Euler–Rayleigh sums for a confined well in two dimensions

(a) A particle in two dimensions is kept in r < 1, with ψ = 0 at r = 1. It has H = p² − λv, with ħ = 1 and v = 1/r + 1. Enclose the coupling λ₁ above which it has a negative level. Also bound the next such coupling λ₂ with the same symmetry.
(b) Enclose the coupling λ₁ above which it has a negative level with angular momentum ℓ = 1. The rest is as in (a).
(c) Enclose the coupling λ₁ above which it has a negative level with angular momentum ℓ = 3. The rest is as in (a).

Bounds are rounded outwards (lower ones down, upper ones up). Gaps and percentages come from the rounded numbers as printed.

(a) The lowest state f is radial. Here ∇²f = f″ + f′/r, with weight r. The wall sets f(1) = 0. The regular solution of −∇²f = λvf is Σ(−λ)ᵏfₖ, with f₀ = 1, and each rⁿ in vfₖ puts rⁿ⁺²/((n + 2)²) into fₖ₊₁. With cₖ = fₖ(1), Σ(−λ)ᵏcₖ is entire of order ½ and equals Π(1 − λ/λⱼ). Newton's identities give sₖ = Σλⱼ⁻ᵏ, and sₖ^(−1/k) < λ₁ < sₖ₋₁/sₖ.

Order 1:
  f₁ = r + r²/4
  c₁ = 1 + 1/4 = 5/4
  s₁ = c₁ = 5/4
so λ₁ ≥ 0.8.

Order 2:
  f₂ = r²/4 + 5r³/36 + r⁴/64
  c₂ = 1/4 + 5/36 + 1/64 = 233/576
  s₂ = c₁s₁ − 2c₂ = 25/16 − 233/288 = 217/288
so λ₁ ≥ 1.152 and λ₁ ≤ 1.659.

Order 3:
  f₃ = r³/36 + 7r⁴/288 + 89r⁵/14400 + r⁶/2304
  c₃ = 1/36 + 7/288 + 89/14400 + 1/2304 = 1127/19200
  s₃ = c₁s₂ − c₂s₁ + 3c₃ = 1085/1152 − 1165/2304 + 1127/6400 = 2939/4800
so λ₁ ≥ 1.1776 and λ₁ ≤ 1.2306.

Order 4:
  f₄ = r⁴/576 + r⁵/480 + 439r⁶/518400 + 127r⁷/940800 + r⁸/147456
  c₄ = 1/576 + 1/480 + 439/518400 + 127/940800 + 1/147456 = 1563293/325140480
  s₄ = c₁s₃ − c₂s₂ + c₃s₁ − 4c₄ = 2939/3840 − 50561/165888 + 1127/15360 − 1563293/81285120 = 41838653/81285120
so λ₁ ≥ 1.18061 and λ₁ ≤ 1.18958.

So 1.18061 ≤ λ₁ ≤ 1.18958, a gap of 0.76% of λ₁ itself. Numerically (uncertified) λ₁ ≈ 1.181117. On the same scale the lower bounds 0.80000, 1.15200, 1.17760 and 1.18061 miss it by 32%, 2.5%, 0.30% and 0.043%, and the upper bounds 1.65900, 1.23060 and 1.18958 by 40%, 4.2% and 0.72%.

Removing the first term from s₂, which works best, gives λ₂ ≥ (217/288 − 1/1.18958²)^(−1/2) ≥ 4.6, against about 5.86 (uncertified).

(b) Writing ψ = re^(iθ)f(r) makes f a radial function in 4 dimensions, with ∇²f = f″ + 3f′/r and weight r³. The regular solution of −∇²f = λvf is Σ(−λ)ᵏfₖ, with f₀ = 1, and each rⁿ in vfₖ puts rⁿ⁺²/((n + 2)(n + 4)) into fₖ₊₁.

Order 1:
  f₁ = r/3 + r²/8
  c₁ = 1/3 + 1/8 = 11/24
  s₁ = c₁ = 11/24
so λ₁ ≥ 2.18.

Order 2:
  f₂ = r²/24 + 11r³/360 + r⁴/192
  c₂ = 1/24 + 11/360 + 1/192 = 223/2880
  s₂ = c₁s₁ − 2c₂ = 121/576 − 223/1440 = 53/960
so λ₁ ≥ 4.25 and λ₁ ≤ 8.31.

Order 3:
  f₃ = r³/360 + 13r⁴/4320 + 103r⁵/100800 + r⁶/9216
  c₃ = 1/360 + 13/4320 + 103/100800 + 1/9216 = 33469/4838400
  s₃ = c₁s₂ − c₂s₁ + 3c₃ = 583/23040 − 2453/69120 + 33469/1612800 = 51127/4838400
so λ₁ ≥ 4.557 and λ₁ ≤ 5.225.

So 4.557 ≤ λ₁ ≤ 5.225, a gap of 14% of λ₁ itself. Numerically (uncertified) λ₁ ≈ 4.6364. On the same scale the lower bounds 2.180, 4.250 and 4.557 miss it by 53%, 8.3% and 1.7%, and the upper bounds 8.310 and 5.225 by 79% and 13%.

Removing the first term from s₂, which works best, gives λ₂ ≥ (53/960 − 1/5.225²)^(−1/2) ≥ 7.3, against about 13.1 (uncertified).

(c) Writing ψ = r³e^(3iθ)f(r) makes f a radial function in 8 dimensions, with ∇²f = f″ + 7f′/r and weight r⁷. The regular solution of −∇²f = λvf is Σ(−λ)ᵏfₖ, with f₀ = 1, and each rⁿ in vfₖ puts rⁿ⁺²/((n + 2)(n + 8)) into fₖ₊₁.

Order 1:
  f₁ = r/7 + r²/16
  c₁ = 1/7 + 1/16 = 23/112
  s₁ = c₁ = 23/112
so λ₁ ≥ 4.8.

Order 2:
  f₂ = r²/112 + 23r³/3024 + r⁴/640
  c₂ = 1/112 + 23/3024 + 1/640 = 2189/120960
  s₂ = c₁s₁ − 2c₂ = 529/12544 − 2189/60480 = 10123/1693440
so λ₁ ≥ 12.9 and λ₁ ≤ 34.4.

Order 3:
  f₃ = r³/3024 + 5r⁴/12096 + 1109r⁵/6652800 + r⁶/46080
  c₃ = 1/3024 + 5/12096 + 1109/6652800 + 1/46080 = 49627/53222400
  s₃ = c₁s₂ − c₂s₁ + 3c₃ = 232829/189665280 − 50347/13547520 + 49627/17740800 = 1073027/3477196800
so λ₁ ≥ 14.79 and λ₁ ≤ 19.38.

So 14.79 ≤ λ₁ ≤ 19.38, a gap of 29% of λ₁ itself. Numerically (uncertified) λ₁ ≈ 15.573. On the same scale the lower bounds 4.80, 12.90 and 14.79 miss it by 69%, 17% and 5.0%, and the upper bounds 34.40 and 19.38 by 121% and 24%.

Removing the first term from s₃, which works best, gives λ₂ ≥ (1073027/3477196800 − 1/19.38³)^(−1/3) ≥ 18, against about 31.5 (uncertified).